Gap of a frustration-free condensate with 3 modes

N bosons with annihilators a, b, c have the Hamiltonian H/N, where H = B₁†B₁ + 2B₂†B₂ + B₃†B₃ + 3B₄†B₄ and
B₁ = a² − b²
B₂ = ab − b²
B₃ = ab − c²
B₄ = bc − c²
Bound the least nonzero level Δ as N → ∞.

All bounds are rounded outwards (lower ones down, upper ones up). The percentage width comes from the printed bounds.

H is a sum of positive terms hᵢⱼ, one for each pair of particles. On monomials in the creation operators it acts by differentiation, and is an integer matrix. Two particles: H = [[2,0,−2,0,0], [0,3,−4,0,−2], [−2,−2,6,0,0], [0,0,0,3,−6], [0,−1,0,−3,8]] on a²,ab,b²,bc,c²; and H = 0 on any other pair. So a pair term has norm at most 10.687.

Upper bounds. A condensate φ on which every B vanishes has zero energy. Move one boson to an eigenvector of the weighted sum of ∇B∇Bᵀ/|φ|². That state is an eigenstate of H/N up to an error of order 1/√N, so each nonzero eigenvalue x is at least Δ. For example, by amplitudes a:b:c,
1:1:1 has [[7,−5,−2], [−5,10,−5], [−2,−5,7]]/3, x(x − 3)(x − 5) = 0, so Δ ≤ 3.

Lower bounds. H² sums products of pair terms that coincide (≥ 0), share one particle (T) or are disjoint (R ≥ 0). If T + tR ≥ κH for n particles and some fixed t, averaging over the n-subsets of N particles gives T + tR(n − 3)/(N − 3) ≥ κH(N − 2)/(n − 2). For large N the left side is at most H², so Δ ≥ κ/(n − 2). For n = 3, κ is the least generalized eigenvalue away from the zero mode. On the class of connected states on which H acts:
a³,a²b,a²c,ab²,abc,ac²,b³,b²c,bc²,c³: H = [[6,0,0,−2,0,0,0,0,0,0], [0,8,0,−4,0,−2,−6,0,0,0], [0,0,2,0,0,0,0,−2,0,0], [−6,−4,0,12,0,0,−12,0,−2,0], [0,0,0,0,6,−6,0,−4,0,−6], [0,−2,0,0,−3,8,0,0,0,0], [0,−2,0,−4,0,0,18,0,0,0], [0,0,−2,0,−2,0,0,12,−6,0], [0,0,0,−2,0,0,0,−6,14,−18], [0,0,0,0,−1,0,0,0,−6,24]], T = [[24,0,0,−20,0,0,24,0,4,0], [0,50,0,−28,0,−10,−60,0,8,0], [0,0,0,0,0,0,0,−12,12,0], [−60,−28,0,138,0,4,−228,0,−30,36], [0,0,0,0,22,−18,0,−36,48,−114], [0,−10,0,4,−9,2,12,12,0,18], [24,−20,0,−76,0,4,240,0,4,0], [0,0,−12,0,−18,12,0,90,−90,108], [12,8,12,−30,24,0,12,−90,206,−486], [0,0,0,12,−19,6,0,36,−162,438]], κ = −2.732
That proves nothing.

Lower bounds on Δ as n grows. Knabe's version uses only the n-particle gap ε and the pair term's norm, and the other columns are κ/(n − 2):
n | largest matrix | gap ε of H ≥ | Knabe (ε − 10.687)/(n − 2) | t = 0 | t = 1 | t = 100 | seconds
3 | 10 | 1.445 | none | fails (≈ −2.7) | fails (≈ −2.7) | fails (≈ −2.7) | 0.01
4 | 15 | 3.206 | none | fails (≈ −0.91) | 0.271 | 1.26 | 0.02
5 | 21 | 5.214 | none | 0.0321 | 0.908 | 2.917 | 0.02
7 | 36 | 10.44 | none | 0.583 | 1.41 | 2.969 | 0.03
10 | 66 | 21.06 | 1.29 | 0.709 | 1.94 | 2.983 | 0.03
15 | 136 | 38.63 | 2.14 | 0.793 | 2.37 | 2.9910 | 0.08
25 | 351 | 69.12 | 2.54 | 0.862 | 2.65 | 2.9951 | 0.7

So 2.9951 ≤ Δ ≤ 3, a width of 0.16% of the upper bound. A worst state (uncertified) at n = 25, t = 100 has mean composition 34:32:34%, against 33:33:33% (100% in all before rounding) for the best condensate above.